Casimir bounds for a Heisenberg magnet on a graph of five sites and six bonds

Site i has spin sᵢ and spin vector Sᵢ (ħ = 1). Enclose the lowest eigenvalue E₀ of
  (a) H = S₁·S₂ + S₁·S₃ + S₂·S₃ + S₂·S₄ + S₃·S₄ + S₄·S₅, with all spins 1/2
  (b) H = S₁·S₂ + S₁·S₃ + 5S₂·S₃ + S₂·S₄ + 5S₃·S₄ + 3S₄·S₅, with all spins 1/2
  (c) H = 2S₁·S₂ + 2S₁·S₃ + 3S₂·S₃ + S₂·S₄ + 3S₃·S₄ + 3S₄·S₅, with all spins 1

Bounds are rounded outwards (lower ones down, upper ones up). Percentages come from the rounded numbers as printed.

(a) Giving each term its own lowest eigenvalue, E₀ ≥ −9/2. Larger blocks can do better, and the addition of angular momenta solves some of them.

If the spins of two groups of sites add up to p ≥ q, the scalar product of their spin vectors is at least −q(p + 1). Allowing stars (a site with some of its neighbours), write H as the sum of the left sides in
  (1/2)S₄·S₅ ≥ −(1/2)·(1/2)·(3/2) = −3/8
  (1/2)S₁·(S₂ + S₃) ≥ −(1/2)·(1/2)·2 = −1/2
  (1/2)S₂·(S₁ + S₃ + S₄) ≥ −(1/2)·(1/2)·(5/2) = −5/8
  (1/2)S₃·(S₁ + S₂ + S₄) ≥ −5/8
  (1/2)S₄·(S₂ + S₃ + S₅) ≥ −5/8
The shared terms add up: 1/2 + 1/2 = 1 for S₄·S₅, S₁·S₂, S₁·S₃, S₂·S₃, S₂·S₄, S₃·S₄. So E₀ ≥ −11/4 = −2.75.

Over all pairs of a group with total spin S, Σ Sᵢ·Sⱼ = [S(S+1) − Σ sᵢ(sᵢ+1)]/2. Allowing fully connected groups, write H as the sum of the left sides in
  S₄·(S₂ + S₃ + S₅) ≥ −(1/2)·(5/2) = −5/4
  S₁·S₂ + S₁·S₃ + S₂·S₃ ≥ (3/4 − 3·(3/4))/2 = −3/4
So E₀ ≥ −2. Allowing bipartite blocks (two groups with every bond between them) gains nothing.

For an upper bound, take 4a − 3b + 2c, where a = (1,2)(3,4), b = (1,3)(4,5), c = (1,5)(2,3) are products of singlets (↑↓ − ↓↑)/√2, with the free spin up. Between two of them, Sᵢ·Sⱼ is −3/4 or 3/4 times the overlap if their bonds link i to j in an odd or even number of steps, and otherwise 0. So
  ⟨a|H|a⟩ = (3/4)(−1 − 1) = −3/2
  ⟨a|b⟩ = −1/4, ⟨a|H|b⟩ = (−3/16)(−1 − 1 + 1 − 1 − 1 − 1) = 3/4
  ⟨a|c⟩ = −1/4, ⟨a|H|c⟩ = (−3/16)(−1 + 1 − 1 + 1 − 1 + 1) = 0
  ⟨b|H|b⟩ = (3/4)(−1 − 1) = −3/2
  ⟨b|c⟩ = 1/4, ⟨b|H|c⟩ = (3/16)(1 − 1 − 1 + 1 − 1 − 1) = −3/8
  ⟨c|H|c⟩ = (3/4)(−1) = −3/4
and ⟨H⟩ = [16·(−3/2) − 24·(3/4) + 9·(−3/2) − 12·(−3/8) + 4·(−3/4)]/[16 − 24·(−1/4) + 16·(−1/4) + 9 − 12·(1/4) + 4] = −27/14 ≤ −1.9285.

Hence −2 ≤ E₀ ≤ −1.9285, a gap of 3.7% of the trial energy's depth below the spectrum's mean (at 0). Numerically (uncertified) E₀ ≈ −1.9516, so the lower bound has 68% of the slack.

(b) Term by term, E₀ ≥ −12.

Allowing stars, write H as the sum of the left sides in
  2S₄·S₅ ≥ −2·(1/2)·(3/2) = −3/2
  S₂·(S₁ + S₃ + S₄) ≥ −5/4
  3S₃·(S₂ + S₄) ≥ −3·(1/2)·2 = −3
  S₃·(S₁ + S₂ + S₄) ≥ −5/4
  S₄·(S₃ + S₅) ≥ −(1/2)·2 = −1
Here 2 + 1 = 3 for S₄·S₅; 1 + 3 + 1 = 5 for S₂·S₃; 3 + 1 + 1 = 5 for S₃·S₄. So E₀ ≥ −8.

Allowing fully connected groups, write H as the sum of the left sides in
  2S₂·S₃ ≥ −3/2
  S₃·(S₂ + S₄) ≥ −1
  3S₄·(S₃ + S₅) ≥ −3
  S₁·S₂ + S₁·S₃ + S₂·S₃ ≥ −3/4
  S₂·S₃ + S₂·S₄ + S₃·S₄ ≥ −3/4
Here 2 + 1 + 1 + 1 = 5 for S₂·S₃; 1 + 3 + 1 = 5 for S₃·S₄. So E₀ ≥ −7. Allowing bipartite blocks gains nothing.

For an upper bound, take 2a − b, where a = (2,3)(4,5), b = (2,5)(3,4). So
  ⟨a|H|a⟩ = (3/4)(−5 − 3) = −6
  ⟨a|b⟩ = −1/2, ⟨a|H|b⟩ = (−3/8)(−5 + 1 − 5 − 3) = 9/2
  ⟨b|H|b⟩ = (3/4)(−5) = −15/4
and ⟨H⟩ = [4·(−6) − 4·(9/2) − 15/4]/[4 − 4·(−1/2) + 1] = −183/28 ≤ −6.5357.

Hence −7 ≤ E₀ ≤ −6.5357, a gap of 7.1% of the trial energy's depth below the spectrum's mean (at 0). Numerically E₀ ≈ −6.5514, so the lower bound has 97% of the slack.

(c) Term by term, E₀ ≥ −28.

Allowing stars, write H as the sum of the left sides in
  (3/2)S₄·S₅ ≥ −(3/2)·1·2 = −3
  (1/2)S₁·(S₂ + S₃) ≥ −(1/2)·1·3 = −3/2
  (1/2)S₂·(S₁ + S₃) ≥ −3/2
  S₂·(S₁ + S₃ + S₄) ≥ −1·4 = −4
  (3/2)S₃·(S₁ + S₂ + S₄) ≥ −(3/2)·1·4 = −6
  (3/2)S₄·(S₃ + S₅) ≥ −(3/2)·1·3 = −9/2
Here 3/2 + 3/2 = 3 for S₄·S₅, S₃·S₄; 1/2 + 1/2 + 1 = 2 for S₁·S₂; 1/2 + 3/2 = 2 for S₁·S₃; 1/2 + 1 + 3/2 = 3 for S₂·S₃. So E₀ ≥ −41/2 = −20.5.

Allowing fully connected groups, write H as the sum of the left sides in
  S₄·S₅ ≥ −1·2 = −2
  2S₄·(S₃ + S₅) ≥ −2·1·3 = −6
  2[S₁·S₂ + S₁·S₃ + S₂·S₃] ≥ 2(0 − 3·2)/2 = −6
  S₂·S₃ + S₂·S₄ + S₃·S₄ ≥ (0 − 3·2)/2 = −3
Here 1 + 2 = 3 for S₄·S₅; 2 + 1 = 3 for S₃·S₄, S₂·S₃. So E₀ ≥ −17. Allowing bipartite blocks gains nothing.

For an upper bound, take the state with
  S₃ + S₅ (spin 2) and S₄ coupled to spin 1 up, with scalar product −3 and ⟨S₃ᶻ⟩ = ⟨S₅ᶻ⟩ = 3/4, ⟨S₄ᶻ⟩ = −1/2
  the singlet S₁·S₂ = −2
In a group of sites at its largest spin p, Sᵢ acts as sᵢ/p times the group's spin, and an inner bond gives sᵢsⱼ. The moments follow from a rule: if spins p and q are coupled to total spin S with Sᶻ = S, the first has the mean z component [S(S+1) + p(p+1) − q(q+1)]/(2S + 2). A bond between separate factors of the state gives ⟨Sᵢᶻ⟩⟨Sⱼᶻ⟩. This gives ⟨H⟩ = 2·(−2) + 3·(−3/2) + 3·(−3/2) = −13.

Hence −17 ≤ E₀ ≤ −13, a gap of 31% of the trial energy's depth below the spectrum's mean (at 0). Numerically E₀ ≈ −14.8001, so the lower bound has 55% of the slack.